Anticommuting sets for the Majorana–Hubbard model on an infinite comb

The γᵢ are Hermitian, with γᵢγⱼ + γⱼγᵢ = 2δᵢⱼ, and both fermion parities are allowed. A string is a Hermitian product such as iγ₁γ₂, and squares to 1. H is the sum of h over all shifts of the site numbers by multiples of 2. Enclose the ground-state energy per cell, e₀, for
  (a) h = 3iγ₁γ₂ + iγ₁γ₃ + γ₁γ₂γ₃γ₄ − γ₁γ₂γ₃γ₅ + 2γ₁γ₃γ₅γ₆ − γ₁γ₃γ₅γ₇
  (b) h = −2iγ₁γ₂ − 2iγ₁γ₃ + 3γ₁γ₂γ₃γ₄ + γ₁γ₂γ₃γ₅ + 2γ₁γ₃γ₅γ₆ + γ₁γ₃γ₅γ₇
  (c) h = 3iγ₁γ₂ + 3iγ₁γ₃ − γ₁γ₃γ₅γ₇

Bounds are rounded outwards (lower ones down, upper ones up). Percentages come from the rounded numbers as printed.

(a) Giving each term its own lowest eigenvalue, e₀ ≥ −9. After averaging the state over shifts, a string and its shifts have the same mean. These terms anticommute:
  iγ₁γ₂ with iγ₁γ₃, γ₁γ₃γ₅γ₆, γ₁γ₃γ₅γ₇
  iγ₁γ₃ with iγ₃γ₄, iγ₃γ₅, γ₃γ₄γ₅γ₆, γ₃γ₄γ₅γ₇, γ₃γ₅γ₇γ₈, γ₃γ₅γ₇γ₉
  γ₁γ₂γ₃γ₄ with γ₁γ₂γ₃γ₅, iγ₃γ₅, γ₃γ₅γ₇γ₈, γ₃γ₅γ₇γ₉
  γ₁γ₂γ₃γ₅ with γ₁γ₃γ₅γ₆, γ₁γ₃γ₅γ₇, iγ₃γ₄, iγ₅γ₆, iγ₅γ₇, γ₅γ₆γ₇γ₈, γ₅γ₆γ₇γ₉, γ₅γ₇γ₉γ₁₀, γ₅γ₇γ₉γ₁₁
  γ₁γ₃γ₅γ₆ with γ₁γ₃γ₅γ₇, iγ₃γ₄, γ₃γ₄γ₅γ₆, iγ₅γ₇, γ₅γ₇γ₉γ₁₀, γ₅γ₇γ₉γ₁₁
  γ₁γ₃γ₅γ₇ with iγ₃γ₄, γ₃γ₄γ₅γ₇, γ₃γ₅γ₇γ₈, γ₃γ₅γ₇γ₉, iγ₅γ₆, iγ₇γ₈, iγ₇γ₉, γ₇γ₈γ₉γ₁₀, γ₇γ₈γ₉γ₁₁, γ₇γ₉γ₁₁γ₁₂, γ₇γ₉γ₁₁γ₁₃
A sum Σ aP of mutually anticommuting strings squares to Σ a², so it is at least −√(Σ a²). Splitting the terms into such groups,
  iγ₁γ₃ + 3iγ₃γ₄ + 2γ₃γ₅γ₇γ₈ − γ₃γ₅γ₇γ₉ ≥ −√(1 + 9 + 4 + 1) = −√15
  γ₁γ₂γ₃γ₄ − γ₁γ₂γ₃γ₅ ≥ −√(1 + 1) = −√2
and e₀ ≥ −√2 − √15 ≥ −5.2872.

Putting a = ⟨P⟩ gives Σ⟨P⟩² ≤ 1 on any such set. These inequalities can be added with weights, even where the sets overlap. The weighted sets
  1 × {γ₁γ₃γ₅γ₆, γ₃γ₄γ₅γ₆, iγ₅γ₇}
  1 × {iγ₁γ₃, iγ₃γ₄, γ₃γ₅γ₇γ₈, γ₃γ₅γ₇γ₉}
  2 × {γ₁γ₃γ₅γ₇, γ₃γ₄γ₅γ₇, γ₃γ₅γ₇γ₈, γ₃γ₅γ₇γ₉, iγ₅γ₆}
add up to 3⟨iγ₁γ₂⟩² + 2⟨iγ₁γ₃⟩² + ⟨γ₁γ₂γ₃γ₄⟩² + 2⟨γ₁γ₂γ₃γ₅⟩² + 4⟨γ₁γ₃γ₅γ₆⟩² + 5⟨γ₁γ₃γ₅γ₇⟩² ≤ 4. By Cauchy–Schwarz, with each squared coupling divided by its coefficient in that sum,
  ⟨h⟩² ≤ 4·(9/3 + 1/2 + 1 + 1/2 + 4/4 + 1/5) = 124/5,
so e₀ ≥ −4.9800.

For an upper bound, start from the state with iγ₁γ₂ = −1, repeated every two sites. With c = cos θ and s = sin θ, U = exp(iθG/2) has U†PU = cP + i·sPG if P anticommutes with G. Apply U, with all its repeats, for
  G = iγ₁γ₄, c₁ = 40/41, s₁ = 9/41
Only products of the fixed strings have nonzero means in the starting state, so ⟨iγ₁γ₂⟩ = ⟨γ₁γ₂γ₃γ₄⟩ = −c₁² = −1600/1681, ⟨iγ₁γ₃⟩ = ⟨γ₁γ₃γ₅γ₆⟩ = −c₁s₁ = −360/1681, ⟨γ₁γ₂γ₃γ₅⟩ = −c₁³s₁ = −576000/2825761, ⟨γ₁γ₃γ₅γ₇⟩ = −c₁²s₁² = −129600/2825761. This gives ⟨h⟩ = 3·(−1600/1681) − 360/1681 − 1600/1681 + 576000/2825761 + 2·(−360/1681) + 129600/2825761 ≤ −4.2000.

Hence −4.9800 ≤ e₀ ≤ −4.2000, a gap of 19% of the trial energy's depth below the spectrum's mean (at 0). A ring of 16 sites gives −4.254 (uncertified).

(b) Term by term, e₀ ≥ −11. Grouping the terms,
  −2iγ₃γ₄ + γ₁γ₂γ₃γ₅ + γ₁γ₃γ₅γ₇ ≥ −√(4 + 1 + 1) = −√6
  2γ₁γ₃γ₅γ₆ + 3γ₃γ₄γ₅γ₆ − 2iγ₅γ₇ ≥ −√(4 + 9 + 4) = −√17
and e₀ ≥ −√6 − √17 ≥ −6.5726.

The weighted sets
  1 × {iγ₁γ₃, iγ₃γ₄, iγ₃γ₅}
  6 × {γ₁γ₃γ₅γ₆, γ₃γ₄γ₅γ₆, iγ₅γ₇}
  1 × {iγ₁γ₃, γ₃γ₄γ₅γ₆, γ₃γ₄γ₅γ₇}
  4 × {γ₁γ₃γ₅γ₇, γ₃γ₄γ₅γ₇, γ₃γ₅γ₇γ₈, γ₃γ₅γ₇γ₉, iγ₅γ₆}
add up to 5⟨iγ₁γ₂⟩² + 9⟨iγ₁γ₃⟩² + 7⟨γ₁γ₂γ₃γ₄⟩² + 5⟨γ₁γ₂γ₃γ₅⟩² + 10⟨γ₁γ₃γ₅γ₆⟩² + 8⟨γ₁γ₃γ₅γ₇⟩² ≤ 12. By Cauchy–Schwarz,
  ⟨h⟩² ≤ 12·(4/5 + 4/9 + 9/7 + 1/5 + 4/10 + 1/8) = 8203/210,
so e₀ ≥ −6.2500.

For an upper bound, start from the state with iγ₁γ₂ = 1, repeated every two sites. Apply U, with all its repeats, for
  G = iγ₁γ₄, c₁ = 12/13, s₁ = 5/13
Then ⟨iγ₁γ₂⟩ = c₁² = 144/169, ⟨iγ₁γ₃⟩ = c₁s₁ = 60/169, ⟨γ₁γ₂γ₃γ₄⟩ = −c₁² = −144/169, ⟨γ₁γ₂γ₃γ₅⟩ = −c₁³s₁ = −8640/28561, ⟨γ₁γ₃γ₅γ₆⟩ = −c₁s₁ = −60/169, ⟨γ₁γ₃γ₅γ₇⟩ = −c₁²s₁² = −3600/28561. This gives ⟨h⟩ = −2·(144/169) − 2·(60/169) + 3·(−144/169) − 8640/28561 + 2·(−60/169) − 3600/28561 ≤ −6.1090.

Hence −6.2500 ≤ e₀ ≤ −6.1090, a gap of 2.3% of the trial energy's depth below the spectrum's mean (at 0). A ring of 16 sites gives −6.159.

(c) Term by term, e₀ ≥ −7. These terms anticommute:
  iγ₁γ₂ with iγ₁γ₃, γ₁γ₃γ₅γ₇
  iγ₁γ₃ with iγ₃γ₄, iγ₃γ₅, γ₃γ₅γ₇γ₉
  γ₁γ₃γ₅γ₇ with iγ₃γ₄, γ₃γ₅γ₇γ₉, iγ₅γ₆, iγ₇γ₈, iγ₇γ₉, γ₇γ₉γ₁₁γ₁₃
Grouping the terms,
  −γ₁γ₃γ₅γ₇ + 3iγ₇γ₈ + 3iγ₇γ₉ ≥ −√(1 + 9 + 9) = −√19
and e₀ ≥ −√19 ≥ −4.3589.

The weighted sets
  3 × {iγ₁γ₃, iγ₃γ₄, iγ₃γ₅}
  1 × {γ₁γ₃γ₅γ₇, iγ₃γ₄, γ₃γ₅γ₇γ₉}
add up to 4⟨iγ₁γ₂⟩² + 6⟨iγ₁γ₃⟩² + 2⟨γ₁γ₃γ₅γ₇⟩² ≤ 4. By Cauchy–Schwarz,
  ⟨h⟩² ≤ 4·(9/4 + 9/6 + 1/2) = 17,
so e₀ ≥ −√17 ≥ −4.1232.

For an upper bound, start from the state with iγ₁γ₂ = −1, repeated every two sites. Apply U, with all its repeats, for
  G = iγ₂γ₃, c₁ = 24/25, s₁ = 7/25
Then ⟨iγ₁γ₂⟩ = −c₁² = −576/625, ⟨iγ₁γ₃⟩ = −c₁s₁ = −168/625, ⟨γ₁γ₃γ₅γ₇⟩ = −c₁²s₁² = −28224/390625. This gives ⟨h⟩ = 3·(−576/625) + 3·(−168/625) + 28224/390625 ≤ −3.4989.

Hence −4.1232 ≤ e₀ ≤ −3.4989, a gap of 18% of the trial energy's depth below the spectrum's mean (at 0). A ring of 16 sites gives −3.548.